Ground-state phase diagram of the Blume–Capel model on the hyperkagome lattice

The infinite hyperkagome lattice has sites (1,−1,−1), (2,0,−1), (−1,1,−1), (1,0,0), (0,1,0), (−1,2,0), (−1,−1,1), (0,0,1), (2,2,1), (0,−1,2), (2,1,2), (1,2,2), repeated with periods (4,0,0), (0,4,0) and (0,0,4), with metric R² = x² + y² + z². Each site has a spin S = 0 or ±1, and H = Σ J SᵢSⱼ + Σ D Sᵢ², counting each pair once, with couplings labelled by symmetry class.

class | R² | example | pairs per site
1 | 2 | (1,0,0) to (0,1,0) | 2
2′ | 6 | (1,0,0) to (−1,−1,1) | 1

Bound the ground-state energy per site, E₀, for all real J₁, J₂′ and D.

With spatial averages Q = ⟨S²⟩ and C = ⟨SᵢSⱼ⟩, the energy per site is E = DQ + 2J₁C₁ + J₂′C₂′. An inequality that holds in every state of a small cluster can be averaged over all the cluster's symmetry images. That makes it a linear constraint on these moments in any configuration, periodic or not. Below, a, b, c, … are the values on a cluster's sites, in order, and brackets give the classes of their pairs.

On the pair a (1,0,0), b (−1,−1,1) [in class 2′], the integer N = a−b has ⟨N⟩ = 0 and ⟨N²⟩ = 2Q − 2C₂′, so N(N−1) ≥ 0 gives L₁ = Q − C₂′ ≥ 0.
On the triangle a (1,−1,−1), b (1,0,0), c (0,1,0) [ab, bc in class 1; ac in 2′], a² + c² − ab + 2ac − bc ≥ 0 in all 3³ states, so L₂ = Q − C₁ + C₂′ ≥ 0.
On the sites of L₂, a² + c² + ab + 2ac + bc ≥ 0 in all 3³ states, so L₃ = Q + C₁ + C₂′ ≥ 0.
On (1,0,0), (0,1,0), (0,0,1) [all pairs in class 1], a² + b² + c² + 2ab + 2ac + 2bc ≥ 0 in all 3³ states, so L₄ = Q + 2C₁ ≥ 0.
On the sites of L₂, −ab + ac − bc ≥ −1 in all 3³ states, so L₅ = 1 − 2C₁ + C₂′ ≥ 0.
On the sites of L₂, ab + ac + bc ≥ −1 in all 3³ states, so L₆ = 1 + 2C₁ + C₂′ ≥ 0.
On the sites of L₄, ab + ac + bc ≥ −1 in all 3³ states, so L₇ = 1 + 3C₁ ≥ 0.
On the sites of L₂, a² + 2b² + c² − 3ab + 2ac − 3bc ≥ 0 in all 3³ states, so L₈ = 2Q − 3C₁ + C₂′ ≥ 0.

These, with the obvious 1 − Q ≥ 0, enclose a polytope with 8 vertices. As E is linear, its least value at a vertex bounds E₀ from below.

vertex | k with Lₖ = 0 | Q | C₁ | C₂′ | E
I | 1, 5, 8 | 1 | 1 | 1 | 2J₁ + J₂′ + D
II | 1, 7 | 1 | −1/3 | 1 | (3J₂′ + 3D − 2J₁)/3
III | 6, 7 | 1 | −1/3 | −1/3 | (3D − 2J₁ − J₂′)/3
IV | 2, 5, 8 | 2/3 | 1/3 | −1/3 | (2J₁ − J₂′ + 2D)/3
V | 3, 4, 6, 7 | 2/3 | −1/3 | −1/3 | (2D − 2J₁ − J₂′)/3
VI | 1, 2, 3, 4, 8 | 0 | 0 | 0 | 0
VII | 2, 3, 5, 6 | 1 | 0 | −1 | D − J₂′
VIII | 1, 4, 7 | 2/3 | −1/3 | 2/3 | (2J₂′ + 2D − 2J₁)/3

Periodic structures realize these:
I: S = +1 everywhere.
II: S = −1 where x + 2y ≡ 2, 3 mod 4; otherwise S = +1 (12-site cell).
III: S = −1 at (1,0,0), (2,2,1), (3,3,1), (0,3,2), (3,1,3), (1,3,3); otherwise S = +1, with periods (4,0,0), (0,4,0), (0,0,4) (12-site cell).
IV: S = −1 at (1,0,0), (0,0,1), (0,3,2), (1,3,3); S = +1 at (3,2,0), (2,2,1), (2,1,2), (3,1,3); otherwise S = 0, with periods (4,0,0), (0,4,0), (0,0,4) (12-site cell).
V: S = −1 at (3,2,0), (0,0,1), (2,1,2), (1,3,3); S = +1 at (0,1,0), (3,3,1), (1,2,2), (2,0,3); otherwise S = 0, with periods (4,0,0), (0,4,0), (0,0,4) (12-site cell).
VI: S = 0 everywhere.
VII: S = −1 at (0,1,0), (3,2,0), (0,0,1), (2,2,1), (3,3,1), (−2,1,2), (1,2,2), (0,3,2), (1,−1,3), (2,0,3), (−1,1,3), (1,0,4); otherwise S = +1, with periods (4,4,0), (4,0,4), (0,4,4) (24-site cell).

No structure was found for VIII, so the bounds do not meet everywhere. At D = 2, J₁ = 2, J₂′ = −1, for example, VIII and II give −2/3 ≤ E₀ ≤ −1/3, a gap of 6.3% of the range of the realized vertices' energies, −1/3 to 5. A structure found away from the vertices narrows this gap. A realized vertex is a ground state wherever no adjacent vertex (in brackets) is lower:
I: J₁ ≤ 0 (II), 4J₁ + 4J₂′ + D ≤ 0 (IV), 2J₁ + J₂′ + D ≤ 0 (VI), J₁ + J₂′ ≤ 0 (VII).
II: J₁ ≥ 0 (I), J₂′ ≤ 0 (III), J₂′ + D ≤ 0 (VIII).
III: J₂′ ≥ 0 (II), D ≤ 0 (V), J₁ ≥ J₂′ (VII).
IV: 4J₁ + 4J₂′ + D ≥ 0 (I), J₂′ ≥ 2J₁ + 2D (VI), D ≥ 2J₁ + 2J₂′ (VII).
V: D ≥ 0 (III), 2J₁ + J₂′ ≥ 2D (VI), 2J₁ + D ≥ 2J₂′ (VII), J₂′ ≥ 0 (VIII).
VI: 2J₁ + J₂′ + D ≥ 0 (I), 2J₁ + 2D ≥ J₂′ (IV), 2D ≥ 2J₁ + J₂′ (V), D ≥ J₂′ (VII), J₂′ + D ≥ J₁ (VIII).
VII: J₁ + J₂′ ≥ 0 (I), J₂′ ≥ J₁ (III), 2J₁ + 2J₂′ ≥ D (IV), 2J₂′ ≥ 2J₁ + D (V), J₂′ ≥ D (VI).

The last table starts from the box in which each moment has its own range, and admits the Lₖ by cluster size. It counts the region's vertices and those that a structure realizes. The searches whose results were kept took 0.05 s, with candidate clusters and inequalities already listed.

inequalities | vertices | realized | relative volume
none | 8 | 1 | 6.29
up to 2 sites | 8 | 1 | 4.72
up to 3 sites | 8 | 7 | 1.00